A wire network of six cells at flux 1/4 per square

· · · 1 2
· · 3 1 ·
4 5 3 · ·
6 · · · ·

Equal digits mark the unit squares of one cell, and thin wires follow the cells' outlines. With f = 1/4 flux quanta per square, bound the lowest eigenvalue λ of (−i d/ds − a)², where a is the vector potential along a wire and junctions are Kirchhoff. In a superconductor, λ sets the Little–Parks shift of Tc.

Bounds are rounded outwards (lower ones down, upper ones up). Percentages come from the printed bounds.

From the picture's lower left corner, the junctions are at A(4, 4), B(3, 3), C(4, 3), D(1, 2), E(2, 2), F(3, 2), G(0, 1), H(1, 1), I(2, 1). A ring of length P whose flux is δ from an integer costs at least (2πδ/P)². Share out each wire's kinetic energy among rings:

cells enclosed | wires | P | flux | level | share | share×level ≥
1 | AB AC BF CF | 6 | 1/2 | π²/36 | 2/5 | 0.109
2 | AC AC′ | 4 | 1/4 | π²/64 | 3/5 | 0.092
3 | BE BF EI FI | 6 | 1/2 | π²/36 | 2/5 | 0.109
6 | GH GH′ | 4 | 1/4 | π²/64 | 1/10 | 0.015
4, 5 | DE DG EI GH HI | 6 | 1/2 | π²/36 | 2/5 | 0.109
4, 6 | DG DH GH′ | 6 | 1/2 | π²/36 | 2/5 | 0.109
1, 2, 3, 5 | AB AC′ BE CF DE DH FI HI | 14 | 3/2 | π²/196 | 2/5 | 0.020

No wire's shares may exceed 1 in all, and each wire collects share×level from every ring through it. The phase θ is for later.

wire | cells beside it | ℓ | θ = 2πf∫x dy | share used | cost per probability
AB | 1 | 2 | −3π/2 | 4/5 | 0.109 + 0.020 = 0.129
AC | 1, 2 | 1 | −2π | 1 | 0.109 + 0.092 = 0.201
AC′ | 2 | 3 | −5π/2 | 1 | 0.092 + 0.020 = 0.112
BE | 3 | 2 | −π | 4/5 | 0.109 + 0.020 = 0.129
BF | 1, 3 | 1 | −3π/2 | 4/5 | 0.109 + 0.109 = 0.218
CF | 1 | 2 | −2π | 4/5 | 0.109 + 0.020 = 0.129
DE | 5 | 1 | 0 | 4/5 | 0.109 + 0.020 = 0.129
DG | 4 | 2 | 0 | 4/5 | 0.109 + 0.109 = 0.218
DH | 4, 5 | 1 | −π/2 | 4/5 | 0.109 + 0.020 = 0.129
EI | 3, 5 | 1 | −π | 4/5 | 0.109 + 0.109 = 0.218
FI | 3 | 2 | −3π/2 | 4/5 | 0.109 + 0.020 = 0.129
GH | 4, 6 | 1 | 0 | 1/2 | 0.015 + 0.109 = 0.124
GH′ | 6 | 3 | π/2 | 1/2 | 0.015 + 0.109 = 0.124
HI | 5 | 1 | 0 | 4/5 | 0.109 + 0.020 = 0.129

The cheapest wire bounds the whole, so λ ≥ 0.112, set by AC′. From above, London's trial state has constant modulus. If its phase winds (0, 0, 1, 0, 0, 0) times around the cells, its loop currents 2πj obey Kirchhoff's equations, with lengths as resistances and winding − flux as the source:

6j₁ − j₂ − j₃ = −1/2
−j₁ + 4j₂ = −1/4
−j₁ + 6j₃ − j₅ = 1 − 1/2
4j₄ − j₅ − j₆ = −1/4
−j₃ − j₄ + 4j₅ = −1/4
−j₄ + 4j₆ = −1/4

Thus j ≈ (−0.0880, −0.0845, 0.0563, −0.1031, −0.0742, −0.0883), and Σj×(right side) ≈ 0.1597. Times 4π², over the total length 23, this gives λ ≤ 0.2742. The windings (1, 0, 1, 0, 0, 0) give the next-lowest value, 0.2798.

Solving on each wire gives an exact count. The levels below k² number Σ⌊kℓ/π⌋ plus the negative pivots of the Hermitian matrix with diagonal Σ cot kℓ and off-diagonals −Σexp(iθ)/sin kℓ.

Here every kℓ is below π, so only the pivots count.

k | pivots, A to I | count
0.4734 | 2.82, 2.85, 0.369, 4.62, 2.49, 0.434, 2.27, 2.12, 0.0036 | 0
0.4735 | 2.82, 2.85, 0.367, 4.62, 2.49, 0.429, 2.26, 2.11, −0.022 | 1

The count gives 0.224107 ≤ λ ≤ 0.224203. The rings reach 50% of that upper bound, and London's exceeds it by 22%.

The three methods at this and other fields:

flux f | rings' bound, best shares | λ | London's bound | windings
1/12 | 0.0265 | 0.0430 to 0.0431 | 0.0433 | (0, 0, 0, 0, 0, 0)
1/6 | 0.0799 | 0.155 to 0.156 | 0.174 | (0, 0, 0, 0, 0, 0)
1/4 | 0.116 | 0.224107 to 0.224203 | 0.275 | (0, 0, 1, 0, 0, 0)
1/3 | 0.0761 | 0.199 to 0.200 | 0.305 | (1, 0, 1, 0, 0, 0)
5/12 | 0.0413 | 0.168 to 0.169 | 0.297 | (1, 0, 1, 1, 0, 0)
1/2 | 0.111 | 0.161 to 0.162 | 0.360 | (1, 0, 1, 0, 1, 1)